A lower bound on the ¹D energy of As²⁷⁺ from three moments of the distance between electrons

In As²⁷⁺, N = 6 electrons move around a fixed nucleus of charge Z = 33. In atomic units their nonrelativistic Hamiltonian is H = Σ h_i + Σ 1/r_ij, with h = −½∇² − Z/r and the second sum over the 15 pairs. We bound E, the lowest energy with total spin S = 0, orbital angular momentum L = 2 and even parity, in the continuum and not just in a basis set. H conserves those and the z components of S and L, so we fix them all. States and levels of H always mean those of this sector. Working is shown rounded, but the final bounds have been verified in interval arithmetic from the exact integrals. Bounds on E are rounded outwards, and the windows between them come from the printed numbers. Some other working uses unrounded values, so its last digits may not match, and a number printed as zero may only be small.

Shells and pairs
The levels of h are −Z²/2n², which is −544.5 for the K shell (1s) and −136.125 for the L shell (2s and 2p). Call everything orthogonal to them external, or X. There h ≥ −Z²/18 = −60.5. The lowest occupation of the shells is K²L⁴, with a one-electron energy of −(3/2)Z² = −1633.5. It has two ¹D terms, from the configurations A = 1s² 2s² 2p² and B = 1s² 2p⁴.

The mean of any function of r₁₂ in a pair state is a combination of the direct and exchange radial integrals F^k and G^k of its k-th Legendre component. For Z = 1 these are:
integral | r₁₂ | 1/r₁₂ | 1/r₁₂²
F⁰(1s,1s) | 35/16 | 5/8 | 2/3
F⁰(1s,2s) | 1007/162 | 17/81 | 0.09007
G⁰(1s,2s) | −896/19683 | 16/729 | 512/10935
F⁰(1s,2p) | 2549/486 | 59/243 | 0.08833
G¹(1s,2p) | −896/2187 | 112/2187 | 256/3645
F⁰(2s,2s) | 2167/256 | 77/512 | 4/105
F⁰(2s,2p) | 2001/256 | 83/512 | 17/420
G¹(2s,2p) | −837/256 | 45/512 | 3/56
F⁰(2p,2p) | 1815/256 | 93/512 | 11/210
F²(2p,2p) | −165/256 | 45/512 | 2/21

They scale as 1/Z, Z and Z². Here are the pair states at Z = 33, with the mean number of pairs that the ¹D terms have in each.
pair | number in A | number in B | integrals | ⟨r₁₂⟩ | ⟨1/r₁₂⟩ | ⟨1/r₁₂²⟩
1s² ¹S | 1 | 1 | F⁰ | 0.06629 | 20.62 | 726.0
1s2s ¹S | 1 | 0 | F⁰ + G⁰ | 0.1870 | 7.650 | 149.1
1s2s ³S | 3 | 0 | F⁰ − G⁰ | 0.1897 | 6.202 | 47.09
1s2p ¹P° | 1 | 2 | F⁰ + (1/3)G¹ | 0.1548 | 8.576 | 121.7
1s2p ³P° | 3 | 6 | F⁰ − (1/3)G¹ | 0.1631 | 7.449 | 70.70
2s² ¹S | 1 | 0 | F⁰ | 0.2565 | 4.963 | 41.49
2s2p ¹P° | 1 | 0 | F⁰ + (1/3)G¹ | 0.2038 | 6.316 | 63.52
2s2p ³P° | 3 | 0 | F⁰ − (1/3)G¹ | 0.2699 | 4.383 | 24.63
2p² ¹S | 0 | 1/3 | F⁰ + (2/5)F² | 0.2070 | 7.154 | 98.53
2p² ³P | 0 | 3 | F⁰ − (1/5)F² | 0.2188 | 5.414 | 36.30
2p² ¹D | 1 | 8/3 | F⁰ + (1/25)F² | 0.2141 | 6.110 | 61.19
The pairs 2s² ¹S and 2p² ¹S have the same symmetry. The element between them, −G¹(2s,2p)/√3, is 0.05720 for r₁₂, −1.675 for 1/r₁₂ and −33.68 for 1/r₁₂². That is all that connects A and B, with a factor √3/3.

The upper bound
Summed over the pairs, the repulsion is 20.62 + 7.650 + 3·6.202 + 8.576 + 3·7.449 + 4.963 + 6.316 + 3·4.383 + 6.110 = 108.3 in A, likewise 117.4 in B, and −1.0 between them. The lower eigenvalue of that matrix is 108.2, so the hydrogenic state has the energy −1525.3. With Z − q in place of Z in its orbitals, it has −(3/2)(Z² − q²) + 3.280(Z − q). That is least at q = 1.09, and gives E ≤ −1527.0. Hydrogenic orbitals with the separate charges 32.7 for 1s, 31.4 for 2s and 30.4 for 2p, made orthogonal in order of n, give E ≤ −1528.0 from A alone.

A first lower bound
Bazley's inequality says that 1/r₁₂ ≥ Π(Π r₁₂ Π)⁻¹Π for any projector Π on pair states. For each pair we may choose Π according to where the other electrons are, since that commutes with everything that acts on the pair. Take Π to project on the KK, KL or LL pair states, whichever makes the number of K electrons 2. The resulting Hamiltonian conserves the occupation of the shells. With two K electrons, each pair within the K and L shells keeps a repulsion of 1/⟨r₁₂⟩. The exception is 2s² ¹S with 2p² ¹S, whose 2 × 2 matrix has to be inverted. That gives them 4.154 and 5.147, with −1.148 between them. All other pairs keep nothing.

In K²L⁴ the repulsion kept is 15.09 + 5.348 + 3·5.270 + 6.460 + 3·6.132 + 4.154 + 4.906 + 3·3.705 + 4.672 = 85.9 in A, likewise 92.7 in B, and −0.7 between them. The lower eigenvalue of that matrix is 85.9, which gives an energy of −1547.6. In K²L³X, the K and L electrons must have spin 1/2. Of such terms, 1s² 2s² 2p with 1s² 2p³ ²P° keeps the least repulsion, 15.09 + 5.348 + 3·5.270 + (1/2)·6.460 + (3/2)·6.132 + 4.154 + (1/2)·4.906 + (3/2)·3.705 = 60.8 in 1s² 2s² 2p, likewise 66.6 in 1s² 2p³, and −0.9 between them. The lower eigenvalue of that matrix is 60.7. In the same way, each other occupation that occurs in the sector has a floor under its energy.
occupation | one-electron energy ≥ | lowest term | repulsion kept | floor
K²L³X | −1557.9 | 1s² 2s² 2p with 1s² 2p³ ²P° | 60.7 | −1497.2
K²L²X² | −1482.2 | 1s² 2s² with 1s² 2p² ¹S | 40.1 | −1442.1
KL⁵ | −1225.1 | – | 0 | −1225.1
KL⁴X | −1149.5 | – | 0 | −1149.5
KL³X² | −1073.9 | – | 0 | −1073.9
L⁶ | −816.8 | – | 0 | −816.8
L⁵X | −741.1 | – | 0 | −741.1
L⁴X² | −665.5 | – | 0 | −665.5
Of the remaining occupations that symmetry doesn't rule out, K²LX³ has the lowest floor, −1381.0.
Every floor is higher, so E ≥ −1547.7.

Spending the spare energy
The other occupations have energy to spare, and we can trade it for more repulsion in the lowest one. Write V = 1/r₁₂, W = Π(Π r₁₂ Π)⁻¹Π and Q = 1 − Π. Bazley's inequality loses Δ = ΠVΠ − W. For any operator Y, expanding (1 − r₁₂Y)†V(1 − r₁₂Y) ≥ 0 gives V ≥ Y + Y† − Y†r₁₂Y. With Y = (1 − τ)W + τVΠ, that is V ≥ ΠVΠ − (1 − τ)²Δ + τ(QVΠ + ΠVQ). The last term takes the pair out of Π, and we remove it by completing a square with any κ > 0:
V ≥ ΠVΠ − (1 − τ)²Δ − τ²σ²/κ − κQ, where σ² = ΠV²Π − (ΠVΠ)².
The best τ is Δκ/(Δκ + σ²), which recovers τΔ. In return, a pair that is outside Π now attracts with strength κ. We use this only where the other electrons' shells are those of K²L⁴ less a pair in Π, with its own κ and τ for KK, KL and LL pairs, and keep Bazley's inequality elsewhere.

For example, 1s2p ³P° has Δ = 7.449 − 1/0.1631 = 1.32 and σ² = 70.70 − 7.449² = 15.2. For small κ a class of pairs recovers about κΔ²/σ². Summed over the pairs:
pairs | Δ | σ² | Δ²/σ² in A
KK | 5.54 | 301 | 0.10
KL | 11.2 in A, 12.1 in B | 210 in A, 188 in B | 0.59
LL | 5.69 in A, 7.03 in B, −0.304 between | 77.8 in A, 99.4 in B, −7.73 between | 0.42

Each other occupation pays for every pair whose removal leaves the same shells as removing a pair from K²L⁴. Its spare energy, the height of its floor above −1547.6, has to cover both that payment and the gain in the bound.
occupation | spare energy | payment
K²L³X | 50.4 | 2κ_KL + 3κ_LL
K²L²X² | 105.5 | κ_LL
KL⁵ | 322.5 | 5κ_KK + 10κ_KL
KL⁴X | 398.1 | κ_KK + 4κ_KL
KL³X² | 473.7 | κ_KL
L⁶ | 730.9 | 15κ_KK
L⁵X | 806.5 | 5κ_KK
L⁴X² | 882.1 | κ_KK

The occupation with the least to spare for each payment is K²L³X. A unit of its spare energy buys at first 0.59/2 = 0.30 from KL pairs or 0.42/3 = 0.14 from LL pairs. It pays nothing for KK pairs, so only the other occupations limit κ_KK. We optimize the prices in several forms, to two digits, and note which occupation has the least left over.
form | κ_KK | κ_KL | κ_LL | least left over | gain
all equal | 8.7 | 8.7 | 8.7 | K²L³X | 6.5
only KK pairs | 48 | 0 | 0 | L⁶ | 2.6
only KK and KL pairs | 21 | 21 | 0 | KL⁵ | 7.4
only KK and LL pairs | 48 | 0 | 14 | K²L³X | 5.5
all free | 38 | 12 | 5.6 | K²L³X | 8.3

The proof
KK pairs: σ²/κ is 301/38 = 7.91, so take τ = 0.41 ≈ 5.54/(5.54 + 7.91). The loss is 0.59²·5.54 + 0.41²·7.91 = 3.26.
KL pairs: σ²/κ is 210/12 = 17.5, so take τ = 0.39 ≈ 11.2/(11.2 + 17.5). The loss is 0.61²·11.2 + 0.39²·17.5 = 6.82 in A, 6.89 in B.
LL pairs: σ²/κ is 77.8/5.6 = 13.9, so take τ = 0.29 ≈ 5.69/(5.69 + 13.9). The loss is 0.71²·5.69 + 0.29²·13.9 = 4.04 in A, 5.04 in B, −0.269 between.
So K²L⁴ keeps a repulsion of 94.2 in A, 102.2 in B and −0.7 between them, with the lower eigenvalue 94.2, for an energy of −1539.3. After paying, the lowest other floors are −1497.2 − 2·12 − 3·5.6 = −1538.0 for K²L³X, −1225.1 − 5·38 − 10·12 = −1535.1 for KL⁵ and −1442.1 − 5.6 = −1447.7 for K²L²X².

Result
−1539.4 ≤ E ≤ −1528.0. The window of 11.4 is 11% of the hydrogenic state's repulsion, where Bazley's inequality alone left 19.7.